Stark shift of 3-ethylthiophene at 15 kV/cm

Treat 3-ethylthiophene (SMILES CCc1ccsc1), with the dihedral C(also bonded to H and S)–C–C–C near 110°, as a rigid rotor with principal axes a, b and c, ignoring nuclear spin and any torsion or inversion (whose tunnelling can average away a component of a real dipole). Its calculated dipole (B3LYP/def2-SVPD) is 0.9 D along the a axis, 0.23 D along the b axis and 0.14 D along the c axis. With no angular momentum about the field, a state is a function of the field's direction n = (x, y, z) in the frame (a, b, c). In GHz, with its rounded rotational constants, a coupling of 0.5034 per D·kV/cm and L = −i n×∇ on the unit sphere,

H = 5.57 L_x² + 1.38 L_y² + 1.2 L_z² − 6.8x − 1.74y − 1.06z.

Bound its lowest eigenvalue E, and how well 15 kV/cm orients the dipole. All claims are about this model, not about experiment.

Bounds, including derived ones and any figure marked "at least", are rounded outwards (lower ones down, upper ones up), and the field term's minimum is rounded down. Gaps and percentages come from the printed bounds.

The field term alone gives E ≥ −7.09868. To use the kinetic energy, take Barta's bound E ≥ min Hψ/ψ with ψ = exp(k·n). The linear part of this local energy is (2.58k_x − 6.8)x + (6.77k_y − 1.74)y + (6.95k_z − 1.06)z, and the rest is −5.57(n×k)_x² − 1.38(n×k)_y² − 1.2(n×k)_z². Cancelling the linear part, with k ≈ (2.64, 0.257, 0.153), proves E ≥ −10.01, worse than before. The better choice k = (1.29, 0.18, 0.109) has

Hψ/ψ ≈ −3.4718x − 0.5214y − 0.3025z − 0.0553x² + 0.5573xy + 0.3881xz − 2.0631y² + 0.2186yz − 2.4769z².

Add 2.512(x² + y² + z² − 1), which is zero, and complete the squares:

2.457(x + 0.1134y + 0.07898z − 0.7066)² + 0.4173(y + 0.2091z − 0.1529)² + 0.001495(z − 0.5153)² − 3.7487.

Done in exact fractions, this gives E ≥ −3.749.

From above, k = (1.56, 0.2, 0.12) has |⟨n⟩| = coth 2|k| − 1/(2|k|) = 0.686656, with |k| = 1.57734, and energy (0.686656/1.57734)(1.29·1.56² + 3.385·0.2² + 3.475·0.12² − 6.8·1.56 − 1.74·0.2 − 1.06·0.12). Hence E ≤ −3.377.

For a convergent ladder, keep the spherical harmonics up to J, and within the rest replace the field term by its minimum, about −7.09868. That lowers H and leaves only shell J + 1 coupled; higher shells lie above 1.2(J + 2)(J + 3) − 7.09868. At J = 0 the coupled levels solve E = −6.8²/[3(−4.519 − E)] − 1.74²/[3(−0.329 − E)] − 1.06²/[3(−0.149 − E)], and the bound is the least of all these.

J | lower | Ritz (upper) | gap/|E| | time
0 | −6.9 | 0 | 203% | 4 ms
1 | −4.1 | −2.9 | 35% | 5 ms
2 | −3.415 | −3.369 | 1.4% | 5 ms
3 | −3.39779 | −3.39694 | 0.025% | 6 ms
4 | −3.3975869 | −3.3975793 | 0.00022% | 7 ms
5 | −3.3975857 | −3.3975855 | 5.9×10⁻⁶% | 10 ms

So the exponentials miss E by 10% from below and 0.61% from above, and the ladder passes them at J = 2 and J = 3. Second-order perturbation theory, −(6.8²/2.58 + 1.74²/6.77 + 1.06²/6.95)/3 = −6.18, is too low by at least 2.7. Harmonic libration about the field, with quanta 4.188 and 4.904, gives half their sum less 7.09868, or −2.553, too high by at least 0.84. Taken alone, the dipole along a gives [−3.2912, −3.2911], the dipole along b gives [−0.14699, −0.14698] and the dipole along c gives [−0.053617, −0.053616]; their sum is too low by at least 0.094.

E is concave in the field, and its slope against the relative field is −√(6.8² + 1.74² + 1.06²)⟨cos⟩, for the angle between dipole and field. At 14.85 and 15.15 kV/cm it is at least −3.3493 and −3.44599, against at most −3.39758 midway. So (−3.3493 + 3.39758)/0.01 ≤ √(6.8² + 1.74² + 1.06²)⟨cos⟩ ≤ (−3.39758 + 3.44599)/0.01, and for 3-ethylthiophene ⟨cos⟩ lies in [0.6801, 0.6820]. The last Ritz state has ⟨n⟩ = (0.68, 0.09, 0.053), uncertified, for a dipole along (0.958, 0.245, 0.149). The next eigenvalue of this H, 2.58 above E without a field, lies in [3.085127, 3.085130] by the last row's matrices, which is 6.48271 to 6.48272 above it.

Gaps and ratios use the printed bounds unless stated. Intermediate decimals and uncertified values are each rounded from full precision. The comparisons with E use the table's best bounds, which are tighter than the worked exponentials'.